Glauber dynamics of the Ising antiferromagnet in a field on the pyrochlore lattice

Every site of the pyrochlore lattice (each site has 6 neighbours) has a spin + or −. A configuration's weight has a factor 3/4 per bond with equal spins and 5 per +. At rate 1 each site is redrawn given the rest. Bound the generator's least nonzero decay rate Δ, for all large periodic systems whose sides are multiples of 6 cells.

All bounds and ranges are rounded outwards (lower limits down, upper ones up). The percentage width comes from the printed bounds.

Dobrushin's bound. A one-site difference between two coupled copies heals at rate 1. It spreads to a neighbour no faster than its influence, the total variation by which it changes that neighbour's law. So Δ ≥ 1 − Σ influence. Throughout, outside neighbours are treated as independent, even if shared or adjacent, which only adds cases. A site's law, as one neighbour (the partner) changes, with one row for each value of its odds:
other neighbours | odds +:− without the partner | P(+) if the partner is +, − | influence (decimals rounded up)
+++++ | 1215:1024 | 3645/7741, 405/661 | 0.1419
++++− | 135:64 | 405/661, 45/61 | 0.1250
+++−− | 15:4 | 45/61, 5/6 | 35/366
++−−− | 20:3 | 5/6, 80/89 | 35/534
+−−−− | 320:27 | 80/89, 1280/1361 | 0.0417
−−−−− | 5120:243 | 1280/1361, 20480/21209 | 0.0252
With the largest influences rounded up, 1 − (6·0.1419) gives Δ ≥ 0.1486.

Pairs. Minus the generator is a sum H of projectors hₓ = 1 − (conditional average over site x), which commute unless adjacent, so H² ≥ H + Σ{h,h′} over bonds. Also {h,h′} ≥ −c(h + h′), with c the two sites' maximal correlation given the rest. The largest distinct values:
their odds without each other | joint weights | c²
1215:1024, 1215:1024 | [[1476225,1658880], [1658880,1048576]] | 0.02012
So the largest c equals the largest influence, and this gains nothing on Dobrushin.

The coefficient of h may depend on the other sites, which h leaves alone. An exact check shows {h,h′} + ah + a′h′ ≥ 0 with these a, listed by the site's odds without its partner, for partner +, −:
1215:1024 → 0.114, 0.177; 5120:243 → 0.022, 0.113; 135:64 → 0.101, 0.183; 320:27 → 0.036, 0.132; 15:4 → 0.079, 0.172; 20:3 → 0.056, 0.152
Over its bonds, a site's a add up to 6·0.114 = 0.684 amid ++++++; 0.177 + 5·0.101 = 0.682 amid +++++−; 2·0.183 + 4·0.079 = 0.682 amid ++++−−; 3·0.172 + 3·0.056 = 0.684 amid +++−−−; 2·0.036 + 4·0.152 = 0.68 amid ++−−−−; 0.022 + 5·0.132 = 0.682 amid +−−−−−; 6·0.113 = 0.678 amid −−−−−−. The largest possible sum is 0.684, so Δ ≥ 0.316.

Clusters. A semidefinite program shares the products in H² among the bonds and the connected sets of k sites, so that each set's Σb{h,h′} + Σah is ≥ 0 for every boundary. Then Δ ≥ 1 − Σa, summed over the sets that contain a site.
k | shapes | boundary cases | Δ ≥ (each a constant) | Δ ≥ (each a depends on the neighbours) | unknowns in the latter | seconds
2 | 1 | 21 | 0.1489 | 0.321 | 12 | 0.04
3 | 2 | 161 | 0.577 | 0.624 | 57 | 0.4
4 | 3 | 881 | 0.722 | 0.744 | 125 | 10
Without the positive products of non-neighbours, k = 4 gives 0.744.

Upper bound. Δ ≤ ⟨H²⟩/⟨H⟩ for any test function. Take Σεₓuₓ, with u = 1, −1 on +, − and ε having phases in multiples of π/3 whose differences have mean cosine −1/3 (averaging over the pattern's symmetric images gives every such bond that mean). With dₓ = hₓuₓ, the ratio is 1 + 2Σ_bonds Re(ε*ε′)⟨dd′⟩/Σ_sites |ε|²⟨d²⟩. Each average lies between its extremes over all boundary conditions of a surrounding patch:
patch | ⟨d²⟩ | ⟨dd′⟩ | Δ ≤
10 sites (0.02 s) | 0.697 to 0.919 | 0.069 to 0.119 | 0.850
14 sites (0.02 s) | 0.705 to 0.897 | 0.071 to 0.113 | 0.842
20 sites (0.4 s) | 0.72 to 0.853 | 0.073 to 0.105 | 0.829
Per cell, the last is 1 + (−8·0.073)/(4·0.853). So 0.744 ≤ Δ ≤ 0.829, a width of 10% of the upper bound.